Casimir inequalities for the spin-½ Heisenberg comb

Each cell n ∈ ℤ has spins aₙ and bₙ of length ½ (ħ = 1), and

H = Σₙ [aₙ·aₙ₊₁ + aₙ·bₙ].

Bound the ground-state energy per cell, e, in exact rationals by adding angular momenta.

Bounds and percentage ranges are rounded outwards (lower ends down, upper ends up). The gap and percentages come from the printed bounds.

Averaged over n, let x = ⟨aₙ·aₙ₊₁⟩ and y = ⟨aₙ·bₙ⟩, so that e = x + y. A block here is two groups of spins, with one coupling inside each and one between them. The pairs in a group of total length A add up to [A(A + 1) − Σs(s + 1)]/2, and groups of lengths A ≥ B have a scalar product in [−B(A + 1), AB]. A block's lowest level is a linear inequality on the means, and a linear program combines these.

Single bonds give x ≥ −3/4 and y ≥ −3/4, so e ≥ −3/4 − 3/4 = −3/2 = −1.5.

Blocks of three spins:
- a₁·(b₁ + a₂) ≥ −½×(1 + 1), so x + y ≥ −1 (the last optimum had −3/2).
Then e = (x + y) ≥ −1. An optimal point is x = −1/2, y = −1/2. Such blocks of four, five or six gain nothing in x and y alone.

All two-group blocks of up to six among seven consecutive spins (ordered a₁, b₁, a₂, …), with 10 unknowns, stay at −1.

From above, take products of blocks in which two groups at full length are coupled to their least total spin. The projection theorem gives the moments, and a bond between blocks has their product. Periods of 1, 2, 3 and 4 cells were searched.
- Single spins, repeated every two cells: point a₁, b₂ up and b₁, a₂ down. Then x = −1/4 and y = −1/4, so e ≤ −1/2 = −0.5.
- Pairs, repeated every cell: couple a₁ with b₁ to a singlet, so that ⟨a₁·b₁⟩ = −3/4. Then x = 0 and y = −3/4, so e ≤ −3/4 = −0.75.
- Up to five spins: nothing lower was found.

Numerically, locally translation-invariant density matrices on 10 spins certify e ≥ −0.86046 (0.4 s for the best cluster tried), and a matrix-product state of bond dimension 32 certifies e ≤ −0.85946 (0.5 s). The gap between the rational bounds −1 and −3/4 is 0.250, about 29% of |e| ≈ 0.85946. By the numerical bounds, the rational lower bound's own error is 55 to 57% of that gap.

The matrix-product state has x = −0.222 and y = −0.637 (uncertified).

With coupling J on the y bonds, e = x + Jy. Other blocks then matter too:
- a₂·(a₁ + a₃) ≥ −½×(1 + 1), so x ≥ −1/2.
- a₂·(a₁ + b₂ + a₃) ≥ −½×(3/2 + 1), so 2x + y ≥ −5/4.

J | optimal x, y | e ≥
0 to 1/2 | −1/2, −1/4 | −1/2 − (1/4)J
1/2 to 4 | −1/4, −3/4 | −1/4 − (3/4)J